40 particles with the Yukawa repulsion exp(−2r)/r in a periodic 2D cell

40 identical classical particles lie in a periodic cell of area 40, which is a 1 : √2 rectangle. They and their images interact by v(r) = exp(−2r)/r. Enclose e₀, the least value of the energy per particle e.

Bounds, including those on the frustration, are rounded outwards (lower ones down, upper ones up). Gaps come from the printed bounds.

The edges are 5.318, 7.521, and the wave exp(2πik·x) with indices (n₁ n₂) has k² = q/56.569, where q = 2n₁² + n₂². Take Ewald's split v = s + w with s = ∫ exp(−τr²) exp(−1/τ) dτ/√(πτ) over τ > π, and let a hat denote the Fourier transform. Then e = b + ½ Σ s(r) + ½ Σ m ŵ(k). The first sum is over a particle's partners and images, averaged over particles, and the second over k ≠ 0, with m = |Σ exp(2πik·x)|²/1600. The constant is b = [ŵ(0) − w(0)]/2 = 0.3650503729. Both sums are nonnegative, so e₀ ≥ 0.3650.

A Bravais lattice fits if its reciprocal basis has integer indices with determinant ±40. The best found are:
basis | q | first three r (partners) | ½ Σ s | ½ Σ m ŵ | e, at most
(0 8) (5 4) | 64, 66 | 1.064 (2), 1.08 (4), 1.852 (4) | 0.0152167351 | 0.0133133142 | 0.393580423
(5 3) (0 8) | 59, 64 | 1.021 (2), 1.064 (2), 1.151 (2) | 0.01608 | 0.01401 | 0.39515
(2 7) (4 −6) | 57, 68 | 1.004 (2), 1.096 (2), 1.136 (2) | 0.016326 | 0.014209 | 0.39559
(5 2) (0 8) | 54, 64 | 0.977 (2), 1.064 (2), 1.233 (2) | 0.01818 | 0.01571 | 0.39895
None of 304 numerical descents beats the first.

Following Delsarte and Yudin, move a function g(x) = Σ g_k cos(2πk·x)/40 from the first sum to the second. Both stay nonnegative if g lies below s summed over images and g_k ≥ −ŵ(k), and the bound rises by [g₀ − g(0)]/2. Linear programs find g, and Taylor bounds on boxes prove the inequality. Gaps are relative to the 0.0285 between b and the upper bound. Unused waves have g_k = 0, so their ½ Σ m ŵ is dropped, which is listed for the best trial on the same scale. The relaxed (dual) optimum can give an unused wave an impossible m ≤ −0.002, and the first with k² < 5.5 is named.
q up to | waves | lower bound | gap | dropped | violated | seconds
19 | 46 | 0.3683 | 89% | 47% | m(3 2) = −0.51 | 0.2
38 | 88 | 0.3774 | 57% | 47% | m(4 3) = −0.46 | 0.4
59 | 136 | 0.3799 | 48% | 47% | m(5 5) = −0.034 | 0.5
123 | 276 | 0.3934858 | 0.33% | under 0.1% | m(8 0) = −0.0064 | 2.9 (second of two passes)
187 | 416 | 0.3935563 | 0.085% | under 0.1% | – | 9.0
283 | 626 | 0.393580372 | 0.00018% | under 0.1% | – | 2.8 (second of two passes)
So 0.393580372 ≤ e₀ ≤ 0.393580423. The smallest gaps also reflect the solver's tolerance, which tightens from row to row.

Some waves of the best certificate, with m averaged over those related by symmetry (uncertified; 0 means zero within the solvers' tolerance):
indices | number | q | k | ŵ | ŵ + g_k | m, relaxed | m, trial
(0 1) | 2 | 1 | 0.133 | 1.12 | 1.16 | 0 | 0
(1 0) | 2 | 2 | 0.188 | 0.958 | 0.994 | 0 | 0
(1 1) | 4 | 3 | 0.230 | 0.827 | 0.859 | 0 | 0
(5 0) | 2 | 50 | 0.940 | 0.0129 | 0.00089 | 0 | 0
(1 7) | 4 | 51 | 0.950 | 0.0120 | 0.0023 | 0 | 0
(5 1) | 4 | 51 | 0.950 | 0.0120 | 0.00063 | 0 | 0
(3 6) | 4 | 54 | 0.977 | 0.00973 | 0.00037 | 0 | 0
(5 2) | 4 | 54 | 0.977 | 0.00973 | 5.5×10⁻⁶ | 0 | 0
(2 7) | 4 | 57 | 1.004 | 0.00788 | 2.1×10⁻⁶ | 0 | 0
(4 5) | 4 | 57 | 1.004 | 0.00788 | 1.6×10⁻⁶ | 0 | 0
(5 3) | 4 | 59 | 1.021 | 0.00685 | 7.2×10⁻⁷ | 0 | 0
(0 8) | 2 | 64 | 1.064 | 0.00485 | 0 | 1 | 1
(1 8) | 4 | 66 | 1.080 | 0.00423 | 6.7×10⁻⁷ | 0 | 0
(5 4) | 4 | 66 | 1.080 | 0.00423 | 0 | 1 | 1
(3 7) | 4 | 67 | 1.088 | 0.00395 | 8.0×10⁻⁷ | 0 | 0
(4 6) | 4 | 68 | 1.096 | 0.00369 | 9.6×10⁻⁷ | 0 | 0
(2 8) | 4 | 72 | 1.128 | 0.00281 | 3.1×10⁻⁶ | 0 | 0
(6 0) | 2 | 72 | 1.128 | 0.00281 | 2.3×10⁻⁶ | 0 | 0
(6 1) | 4 | 73 | 1.136 | 0.00263 | 1.8×10⁻⁶ | 0 | 0
(5 5) | 4 | 75 | 1.151 | 0.00230 | 1.7×10⁻⁶ | 0 | 0

The infinite triangular crystal has e = 0.393542849. This cell provably frustrates it, by between 3.75×10⁻⁵ and 3.76×10⁻⁵ per particle.